Which excitation classes a density-matrix bound needs: H₂AlSeH with its H1–Al–Se–H3 dihedral at 20°, (6e, 6o)

The model geometry is Cs, with these bond lengths in Å: Al–Se 2.36; Al–H1, Al–H2 1.59; Se–H3 1.48. Angles: H1–Al–Se 120°, H3–Se–Al 90°. Dihedral: H1–Al–Se–H3 90°. From there the two halves turn rigidly about Al–Se, until the dihedral H1–Al–Se–H3 is 20°. H is the Coulomb Hamiltonian of 6 electrons in the 6 natural orbitals of a singlet CASSCF/cc-pVDZ solution, with 22 inner orbitals kept full. This finite model is defined by its integrals in double precision, and its lower bounds say nothing about the continuum.

Orbitals (main atomic weights; outer means beyond the valence shells):
1: mainly s; Se 4s 76%, Al 3p 11%
2: σ(Al–Se); Se 4p 73%, Al 3p 9%
3: σ(Se–H3); Se 4p 58%, H3 1s 38%
4: σ*(Se–H3); H3 1s 45%, Se 4p 42%
5: partly outer
6: outer Se d

The determinant Φ with occupations |222000⟩ lies at −2643.5045 hartree. E is H's lowest singlet eigenvalue, in millihartree (mEh) from there, and −E will be called the correlation energy. If operators are sorted by whether each index is filled or empty in Φ, which classes tighten the lower bound?

Energy bounds are rounded outwards (lower ones down, upper ones up). The gaps and percentages that follow come from the printed numbers.

⟨H⟩ is linear in the one- and two-electron density matrices (the moments), so its minimum under conditions that every state obeys is a lower bound, here certified in interval arithmetic. The minimizing moments are called the optimum. With annihilators a, occupations n = a†a and their total N, ⟨B†B⟩ ≥ 0 for any linear combination B of monomials aa (D), a†a† (Q) or a†a (G). For aaa (T1) or a†aa (T2), the three-electron terms cancel in ⟨B†B + BB†⟩ ≥ 0. The moments are spin-invariant, and obey the sum rules ⟨X(N − 6)⟩ = ⟨XS_z⟩ = 0 for X = 1 or a†a.

Full CI (175 singlet functions) gives a state Ψ with the leading weights |222000⟩ 0.967, |220200⟩ 0.012, |211101⟩ 0.0037, |202020⟩ 0.0029, |202110⟩ 0.0021, |202002⟩ 0.0016 and occupations 1.996, 1.975, 1.963, 0.038, 0.015, 0.013. Ψ proves E ≤ −43.2863 and is numerically exact, so a lower bound's gap to that is its own slack. DQG gives E ≥ −50.45 in 0.09 s, a gap of 7.1637 mEh, or 17% of the correlation energy.

Write o for an annihilator on the filled orbitals 1, 2 and 3, and v for one on the empty 4, 5 and 6. The column Φ has ⟨B†B⟩, or ⟨B†B + BB†⟩, in Φ for a monomial B on distinct spin orbitals. Moments are uncertified. Barring one class of monomials from the B of DQG gives:
class | monomials | Φ | E ≥ without it | factor on the gap
oo (D) | C(6,2) = 15 | 1 | −51.98 | ×1.21
ov (D) | 6×6 = 36 | 0 | −51.05 | ×1.08
vv (D) | C(6,2) = 15 | 0 | −52.02 | ×1.22
o†o† (Q) | C(6,2) = 15 | 0 | −53.77 | ×1.46
o†v† (Q) | 6×6 = 36 | 0 | −51.18 | ×1.10
v†v† (Q) | C(6,2) = 15 | 1 | −53.74 | ×1.46
o†o (G) | 6×6 = 36 | 0 | −58.00 | ×2.05
o†v (G) | 6×6 = 36 | 0 | −97.0 | ×7.50
v†o (G) | 6×6 = 36 | 1 | −94.8 | ×7.19
v†v (G) | 6×6 = 36 | 0 | −56.56 | ×1.85

Without vv, the optimum violates D, for example on orbitals 2 [σ(Al–Se)], 5 [partly outer] and 6 [outer Se d]. Take B₁ = a₂↓a₂↑, B₂ = a₅↓a₅↑ and B₃ = a₆↓a₆↑.
rounded mean of | Ψ | optimum
B₁†B₁ = n₂↑n₂↓ | 0.9839 | 0.9832
B₂†B₂ = n₅↑n₅↓ | 0.0042 | 0.0043
B₃†B₃ = n₆↑n₆↓ | 0.0028 | 0.0035
B₁†B₂ = a†₂↑a†₂↓a₅↓a₅↑ | −0.0542 | −0.0663
B₁†B₃ = a†₂↑a†₂↓a₆↓a₆↑ | −0.0406 | −0.0452
B₂†B₃ = a†₅↑a†₅↓a₆↓a₆↑ | 0.0031 | −0.0009
For B = B₁ + 7B₂ + 6B₃, the last column gives ⟨B†B⟩ = 0.9832 + 49×0.0043 + 36×0.0035 − 14×0.0663 − 12×0.0452 − 84×0.0009 = −0.2263, against 0.3049 in Ψ.

Without o†o†, the optimum violates Q, for example on orbitals 1 [mainly s], 3 [σ(Se–H3)] and 4 [σ*(Se–H3)]. Take B₁ = a†₄↑a†₄↓, B₂ = a†₃↑a†₃↓ and B₃ = a†₁↑a†₁↓.
rounded mean of | Ψ | optimum
B₁†B₁ = (1−n₄↑)(1−n₄↓) = 1 − n₄↑ − n₄↓ + n₄↑n₄↓ | 0.9757 | 0.9732
B₂†B₂ = (1−n₃↑)(1−n₃↓) = 1 − n₃↑ − n₃↓ + n₃↑n₃↓ | 0.0147 | 0.0167
B₃†B₃ = (1−n₁↑)(1−n₁↓) = 1 − n₁↑ − n₁↓ + n₁↑n₁↓ | 0.0010 | 0.0028
B₁†B₂ = a₄↓a₄↑a†₃↑a†₃↓ = a†₃↑a†₃↓a₄↓a₄↑ | −0.1067 | −0.1138
B₁†B₃ = a₄↓a₄↑a†₁↑a†₁↓ = a†₁↑a†₁↓a₄↓a₄↑ | −0.0185 | −0.0346
B₂†B₃ = a₃↓a₃↑a†₁↑a†₁↓ = a†₁↑a†₁↓a₃↓a₃↑ | 0.0029 | −0.0013
For B = B₁ + 5B₂ + 6B₃, the last column gives ⟨B†B⟩ = 0.9732 + 25×0.0167 + 36×0.0028 − 10×0.1138 − 12×0.0346 − 60×0.0013 = −0.1397, against 0.2642 in Ψ.

Without o†v, the optimum violates G, for example on orbitals 2 [σ(Al–Se)], 3 [σ(Se–H3)], 4 [σ*(Se–H3)] and 6 [outer Se d]. Take B₁ = a†₄↑a₃↑, B₂ = a†₃↓a₄↓ and B₃ = a†₂↑a₆↑.
rounded mean of | Ψ | optimum
B₁†B₁ = n₃↑(1−n₄↑) = n₃↑ − n₃↑n₄↑ | 0.978 | 0.962
B₂†B₂ = (1−n₃↓)n₄↓ = n₄↓ − n₃↓n₄↓ | 0.015 | 0.029
B₃†B₃ = (1−n₂↑)n₆↑ = n₆↑ − n₂↑n₆↑ | 0.004 | 0.022
B₁†B₂ = a†₃↑a₄↑a†₃↓a₄↓ = a†₃↑a†₃↓a₄↓a₄↑ | −0.107 | −0.146
B₁†B₃ = a†₃↑a₄↑a†₂↑a₆↑ = −a†₂↑a†₃↑a₆↑a₄↑ | −0.034 | −0.124
B₂†B₃ = a†₄↓a₃↓a†₂↑a₆↑ = −a†₂↑a†₄↓a₆↑a₃↓ | 0.005 | −0.001
For B = B₁ + 3B₂ + 3B₃, the last column gives ⟨B†B⟩ = 0.962 + 9×0.029 + 9×0.022 − 6×0.146 − 6×0.124 − 18×0.001 = −0.217, against 0.393 in Ψ.

Now add one three-index class to DQG. An eigenvalue is the least value of a condition's mean square over B with coefficients of norm 1, here at the DQG optimum (– if above −10⁻⁵).
class | monomials | Φ | eigenvalue | E ≥ | gap closed
ooo (T1) | C(6,3) = 20 | 1 | – | −50.45 | 0%
oov (T1) | C(6,2)×6 = 90 | 0 | −0.0031 | −47.39 | 43%
ovv (T1) | 6×C(6,2) = 90 | 0 | −0.0027 | −47.62 | 40%
vvv (T1) | C(6,3) = 20 | 1 | – | −50.45 | 0%
o†oo (T2) | 6×C(6,2) = 90 | 0 | −0.0017 | −50.17 | 3.9%
o†ov (T2) | 6×6×6 = 216 | 0 | −0.0034 | −48.07 | 33%
o†vv (T2) | 6×C(6,2) = 90 | 1 | – | −50.45 | 0%
v†oo (T2) | 6×C(6,2) = 90 | 1 | – | −50.45 | 0%
v†ov (T2) | 6×6×6 = 216 | 0 | −0.0038 | −47.90 | 36%
v†vv (T2) | 6×C(6,2) = 90 | 0 | −0.0017 | −50.16 | 4.0%

Within oov, the DQG optimum violates T1, for example on orbitals 1 [mainly s], 2 [σ(Al–Se)], 3 [σ(Se–H3)], 5 [partly outer] and 6 [outer Se d]. Take B₁ = a₅↑a₃↑a₁↑ and B₂ = a₆↑a₂↑a₁↑ (braces are anticommutators).
rounded mean of | Ψ | DQG
{B₁†, B₁} = n₁↑n₃↑n₅↑ + (1−n₁↑)(1−n₃↑)(1−n₅↑) = 1 − n₁↑ − n₃↑ − n₅↑ + n₁↑n₃↑ + n₁↑n₅↑ + n₃↑n₅↑ | 0.0046 | 0.0039
{B₂†, B₂} = n₁↑n₂↑n₆↑ + (1−n₁↑)(1−n₂↑)(1−n₆↑) | 0.0013 | 0.0004
{B₁†, B₂} = [n₁↑ + (1−n₁↑)]a†₃↑a†₅↑a₆↑a₂↑ = a†₃↑a†₅↑a₆↑a₂↑ | 0.0019 | 0.0025
In the last column the cross term's size exceeds the Cauchy–Schwarz limit √(0.0039×0.0004) = 0.0012. For B = B₁ − 2B₂, ⟨B†B + BB†⟩ = 0.0039 + 4×0.0004 − 4×0.0025 = −0.0045, against 0.0022 in Ψ. Alone, this 2×2 block gives E ≥ −50.26, closing 2.7% of the gap.

Two classes in the same B also bring their cross terms. The best six of the 21 pairs within T1 or T2:
pair | their separate shares | E ≥ | gap closed
oov with vvv | 43% and 0% | −45.47 | 70%
ooo with ovv | 0% and 40% | −45.79 | 65%
o†vv with v†ov | 0% and 36% | −45.82 | 65%
o†ov with v†oo | 33% and 0% | −46.26 | 58%
oov with ovv | 43% and 40% | −46.42 | 56%
o†oo with v†ov | 3.9% and 36% | −46.61 | 54%

Across oov and vvv, the DQG optimum violates T1, for example on orbitals 1 [mainly s], 2 [σ(Al–Se)], 4 [σ*(Se–H3)], 5 [partly outer] and 6 [outer Se d]. Take B₁ = a₆↑a₅↑a₄↓ and B₂ = a₅↑a₂↑a₁↓.
rounded mean of | Ψ | DQG
{B₁†, B₁} = n₄↓n₅↑n₆↑ + (1−n₄↓)(1−n₅↑)(1−n₆↑) = 1 − n₄↓ − n₅↑ − n₆↑ + n₄↓n₅↑ + n₄↓n₆↑ + n₅↑n₆↑ | 0.9714 | 0.9743
{B₂†, B₂} = n₁↓n₂↑n₅↑ + (1−n₁↓)(1−n₂↑)(1−n₅↑) | 0.0022 | 0.0002
{B₁†, B₂} = −[n₅↑ + (1−n₅↑)]a†₄↓a†₆↑a₂↑a₁↓ = −a†₄↓a†₆↑a₂↑a₁↓ | −0.0164 | −0.0298
In the last column the cross term's size exceeds the Cauchy–Schwarz limit √(0.9743×0.0002) = 0.0140. For B = B₁ + 22B₂, ⟨B†B + BB†⟩ = 0.9743 + 484×0.0002 − 44×0.0298 = −0.2401, against 1.3146 in Ψ. Alone, this 2×2 block gives E ≥ −50.39, closing 0.8% of the gap.

Across ooo and ovv, the DQG optimum violates T1, for example on orbitals 1 [mainly s], 2 [σ(Al–Se)], 3 [σ(Se–H3)], 4 [σ*(Se–H3)], 5 [partly outer] and 6 [outer Se d]. Take B₁ = a₃↑a₂↓a₁↑, B₂ = a₅↓a₄↑a₂↑ and B₃ = a₆↑a₅↓a₁↑, with {B₁†, B₂} = 0.
rounded mean of | Ψ | DQG
{B₁†, B₁} = n₁↑n₂↓n₃↑ + (1−n₁↑)(1−n₂↓)(1−n₃↑) = 1 − n₁↑ − n₂↓ − n₃↑ + n₁↑n₂↓ + n₁↑n₃↑ + n₂↓n₃↑ | 0.9693 | 0.9718
{B₂†, B₂} = n₂↑n₄↑n₅↓ + (1−n₂↑)(1−n₄↑)(1−n₅↓) | 0.0058 | 0.0045
{B₃†, B₃} = n₁↑n₅↓n₆↑ + (1−n₁↑)(1−n₅↓)(1−n₆↑) | 0.0014 | 0.0011
{B₁†, B₃} = [n₁↑ + (1−n₁↑)]a†₂↓a†₃↑a₆↑a₅↓ = a†₂↓a†₃↑a₆↑a₅↓ | 0.0187 | 0.0257
{B₂†, B₃} = −[n₅↓ + (1−n₅↓)]a†₂↑a†₄↑a₆↑a₁↑ = −a†₂↑a†₄↑a₆↑a₁↑ | −0.0011 | −0.0023
For B = B₁ − 11B₂ − 24B₃, the last column gives ⟨B†B + BB†⟩ = 0.9718 + 121×0.0045 + 576×0.0011 − 48×0.0257 − 528×0.0023 = −0.2981, against 0.9991 in Ψ. Alone, this 3×3 block gives E ≥ −50.40, closing 0.7% of the gap.

From the best pair, classes are added according to the eigenvalue that they expose at the last optimum.
added | eigenvalue | spin-adapted operators | E ≥ | gap over −E | DQG gap closed | seconds
oov, vvv | −0.0060 | 45 | −45.47 | 5.0% | 70% | 0.09
ovv | −0.0011 | 81 | −44.801 | 3.5% | 79% | 0.2
ooo | −0.00081 | 90 | −44.370 | 2.5% | 85% | 0.2
v†ov | −0.00022 | 171 | −44.347 | 2.5% | 85% | 0.2
o†oo | −0.00025 | 207 | −44.248 | 2.2% | 87% | 0.3
o†ov | −0.00025 | 288 | −44.153 | 2.0% | 88% | 0.5
o†vv | −0.00023 | 324 | −43.845 | 1.3% | 92% | 0.6
v†vv | −0.00022 | 360 | −43.584 | 0.69% | 96% | 0.9
v†oo | −0.00011 | 396 | −43.3653 | 0.18% | 99% | 1.1

With 11% of the operators, oov and vvv bring 70% of what all of T1 and T2 bring.